Bottom of the lowest band, from local energies, in a one-dimensional lattice with a centre of inversion

A particle in the infinite continuum has H = −∇² + V, where

V = −2.5 C₁ + C₂ + 0.6 C₃
C₁ = cos 2x
C₂ = cos 5x
C₃ = cos 6x

Here x is the position times the lattice's wave number b, and energies are in units of ħ²b²/2m. Bound the least energy E₀, which is measured from V's mean.

Bounds and percentage ranges are rounded outwards (lower limits down, upper ones up). Percentages come from the printed numbers.

Term by term V ≥ −(2.5×1 + 1×1 + 0.6×1) = −4.1, and subdividing the cell proves V ≥ v = −2.91. To improve on E₀ ≥ −2.91, write H = (∇ + ∇S)†·(∇ + ∇S) + ε, with S real and periodic. Here ε = V + ∇²S − |∇S|² is the local energy of exp(−S). The first term is nonnegative and annihilates exp(−S), so min ε ≤ E₀ ≤ max ε (Barta).

Build S from C₁, C₂ and C₃. Each symmetrized wave C below has −∇²C = tC, so its coefficient in ∇Cᵢ·∇Cⱼ is that in CᵢCⱼ times (tᵢ + tⱼ − t)/2.

wave | t | size at most
C₁ | 4 | 1
C₂ | 25 | 1
C₃ | 36 | 1
C₄ = cos x | 1 | 1
C₅ = cos 3x | 9 | 1
C₆ = cos 4x | 16 | 1
C₇ = cos 7x | 49 | 1
C₈ = cos 8x | 64 | 1
C₉ = cos 10x | 100 | 1
C₁₀ = cos 11x | 121 | 1
C₁₁ = cos 12x | 144 | 1

C₁² = 1/2 + (1/2) C₆, so |∇C₁|² = 2 − 2 C₆
C₁C₂ = (1/2) C₅ + (1/2) C₇, so ∇C₁·∇C₂ = 5 C₅ − 5 C₇
C₁C₃ = (1/2) C₆ + (1/2) C₈, so ∇C₁·∇C₃ = 6 C₆ − 6 C₈
C₂² = 1/2 + (1/2) C₉, so |∇C₂|² = 25/2 − (25/2) C₉
C₂C₃ = (1/2) C₄ + (1/2) C₁₀, so ∇C₂·∇C₃ = 15 C₄ − 15 C₁₀
C₃² = 1/2 + (1/2) C₁₁, so |∇C₃|² = 18 − 18 C₁₁

For S = s₁C₁ + s₂C₂ + s₃C₃, ε has mean −2 s₁² − 12.5 s₂² − 18 s₃², and its terms include C₁ times −2.5 − 4 s₁, C₂ times 1 − 25 s₂ and C₃ times 0.6 − 36 s₃.

The coefficients −0.625, 0.04 and 1/60 would make ∇²S cancel V. Tuned for a term-by-term estimate, S = −0.35 C₁ + 0.04 C₂ + 0.017 C₃ gives
ε = −0.270202 − 1.1 C₁ − 0.012 C₃ − 0.0204 C₄ + 0.14 C₅ + 0.3164 C₆ − 0.14 C₇ − 0.0714 C₈ + 0.02 C₉ + 0.0204 C₁₀ + 0.005202 C₁₁.
The waves add up to at most 1.8459 in size, so E₀ ≥ −2.117.

Tuned for the true minimum, S = −0.39 C₁ + 0.041 C₂ + 0.019 C₃ gives
ε = −0.3317105 − 0.94 C₁ − 0.025 C₂ − 0.084 C₃ − 0.02337 C₄ + 0.1599 C₅ + 0.39312 C₆ − 0.1599 C₇ − 0.08892 C₈ + 0.0210125 C₉ + 0.02337 C₁₀ + 0.006498 C₁₁.
At x = 0, ε ≈ −1.049, and subdivision proves −1.063 ≤ ε ≤ 0.99 everywhere.

Since min ε is concave in S, it can be maximized numerically, and then proved by subdivision. The listed waves join S in order of their terms' sizes in the last ε above. The shortfall is measured from the upper end of −0.7042 ≤ E₀ ≤ −0.7041, which Ritz's method and a Schur complement give in 54 fully symmetric functions (the ground state is positive, so it has that symmetry).

waves in S | rounded coefficients of C₁, C₂, C₃ | E₀ ≥ | relative shortfall | time
C₁, C₂ and C₃ | −0.38, 0.040, 0.019 | −1.051 | 49% | 11 ms
+ C₅, C₆ | −0.53, 0.028, 0.011 | −0.778 | 10% | 12 ms
+ C₄, C₇, C₈ | −0.56, 0.032, 0.012 | −0.747 | 6.1% | 32 ms
+ C₉, C₁₀, C₁₁ | −0.56, 0.034, 0.012 | −0.729 | 3.5% | 36 ms

Add one wave to C₁, C₂ and C₃ and optimize again, for six of the eight others. C₄ with a rounded coefficient of 0.10 gives E₀ ≥ −1.016 (removing 10% of the shortfall), C₅ with 0.039 gives −0.959 (27%), C₆ with 0.050 gives −0.938 (33%) and C₇ with −0.0031 gives −0.995 (16%). C₈ and C₁₀ each remove little or nothing.

Second-order perturbation theory gives −2.5²×(1/2)/4 − 1²×(1/2)/25 − 0.6²×(1/2)/36 ≈ −0.8063, which is provably too low, by 14% to 15% of |E₀|.